Barta's bound for the XY model on a 16-site fragment of the face-centred cubic lattice

For 16 spins 1/2, H = Σ (−SᵢˣSⱼˣ − SᵢʸSⱼʸ) over 31 bonds: 1–2, 1–5, 2–3, 2–5, 2–6, 3–4, 3–5, 3–6, 4–6, 5–6, 5–8, 5–9, 6–8, 6–9, 7–8, 8–9, 8–11, 8–12, 9–10, 9–11, 9–12, 11–12, 11–13, 11–14, 11–15, 12–14, 12–15, 12–16, 13–14, 14–15, 15–16. Bound the lowest energy E with total Sᶻ = 0, and the step from E to the lowest energy with Sᶻ = 1.

Bounds are rounded outwards (lower ones down, upper ones up) unless marked “about”, and the stars' minima are rounded down. Errors and the step's range come from the printed bounds.

Every exchange element is −1/2, though the graph has odd loops, so E ≥ min Hψ/ψ for any ψ > 0 on the 12,870 configurations with 8 spins down. If a counts antiparallel bonds, ψ = 1 has Hψ/ψ = −0.5a. As a is at most 23 and averages 31×2×8×8/(16×15) = 248/15, −11.5 ≤ E ≤ −8.266.

Take ψ = tᵃ with t = 1.1. Exchanging an antiparallel bond's spins adds −½t^(the change in a) to the diagonal energy. The worst configuration at each a:
a | configurations | down spins of the worst | Hψ/ψ
23 | 8 | {2,4,5,7,9,12,13,15} | −½(2t⁻¹ + 21t⁻²) ≥ −9.587
22 | 84 | {2,4,5,8,9,12,13,15} | −½(2t + 4 + 12t⁻² + 4t⁻⁴) ≥ −9.425
21 | 280 | {2,4,5,7,9,11,13,15} | −½(t² + 6 + 2t⁻¹ + 12t⁻²) ≥ −9.473
20 | 478 | {1,4,5,8,9,12,13,15} | −½(3t² + 2t + 6 + 7t⁻² + 2t⁻⁴) ≥ −9.491
19 | 1696 | {1,2,4,7,9,11,12,14} | −½(2t² + 14 + 2t⁻¹ + t⁻²) ≥ −9.533
18 | 2076 | {2,3,5,7,10,11,14,15} | −½(6t² + 2t + 8 + 2t⁻²) ≥ −9.557
17 | 2448 | {1,2,4,7,8,11,12,14} | −½(7t² + 10) ≥ −9.235
16 | 1974 | {1,4,5,8,9,11,12,13} | −½(t⁴ + 2t³ + 8t² + 4 + t⁻²) ≥ −9.317
15 | 1596 | {1,4,7,8,9,11,12,13} | −½(3t⁴ + 7t² + t + 4) ≥ −8.982
14 | 976 | {1,4,7…12} | −½(4t⁴ + 8t² + 2) ≥ −8.769
13 | 588 | {1,5…9,11,13} | −½(t⁶ + 3t⁴ + t³ + 6t² + 2) ≥ −8.378
12 | 302 | {1,5,7…11,13} | −½(6t⁴ + 6t²) ≥ −8.023
11 | 192 | {1,2,5…9,13} | −½(t⁶ + 4t⁴ + 4t² + t + 1) ≥ −7.284
10 | 84 | {1,4…10} | −½(4t⁶ + 4t² + 2) ≥ −6.964
9 | 32 | {1,2,3,5,6,7,8,13} | −½(2t⁶ + 2t⁴ + 5t²) ≥ −6.261
8 | 28 | {1,2,5…10} | −½(4t⁶ + 2t⁴ + 2t²) ≥ −6.218
7 | 20 | {1,2,3,5…9} | −½(2t⁶ + 3t⁴ + t² + t) ≥ −5.123
6 | 4 | {1…6,8,9} | −½(4t⁴ + 2t) ≥ −4.029
5 | 4 | {1…8} | −½(4t⁶ + t²) ≥ −4.149
So E ≥ −9.587. Raising t worsens the row a = 18, and lowering it a = 23. Numerically, those values of a hold 21% and 0.46% of the true state's weight.

For comparison, a star of d bonds with Sᶻ = m has its lowest level at −Δ/4 − ½√((d+1)²/4 + (Δ² − 1)m²) if |m| ≤ (d − 1)/2, where Δ = 0 is the zz coupling. Its polarized states, at Δd/4, lie higher. H is half the sum of the stars of 1, 2, 4 and 6 bonds around every site, with the minima −2/4, −½√(1.5² − 1×0.5²), −½√(2.5² − 1×0.5²) and −½√(3.5² − 1×0.5²), so E ≥ ½(−2×0.5 − 4×0.708 − 4×1.225 − 6×1.733) = −9.565.

The eigenvector certifies −8.74281 ≤ E ≤ −8.74280. Barta's and Rayleigh's bounds, each optimized, with parameters counted after symmetry and errors relative to that upper end:
  tᵃ (1 parameter): −9.565 (9.4%) and −8.632 (1.3%)
  a factor per bond (9 parameters, 0.1 s): −9.157 (4.7%) and −8.675 (0.78%)
  + pairs at distance 2 (15 parameters, 0.2 s): −8.944 (2.3%) and −8.727 (0.18%)
  + all pairs (20 parameters, 0.2 s): −8.870 (1.5%) and −8.7413 (0.017%)
Rayleigh's best t is about 1.154, and at its unrounded value Barta's bound is about −10.1.

With 7 spins down, such functions give [−8.762, −8.64941]. So by them alone the step lies between −8.762 + 8.7413 = −0.0207 and −8.64941 + 8.87 = 0.22059, which doesn't even show its sign. That sector's eigenvector certifies [−8.65040, −8.65039], and the two eigenvectors narrow the difference to [0.0924, 0.09242].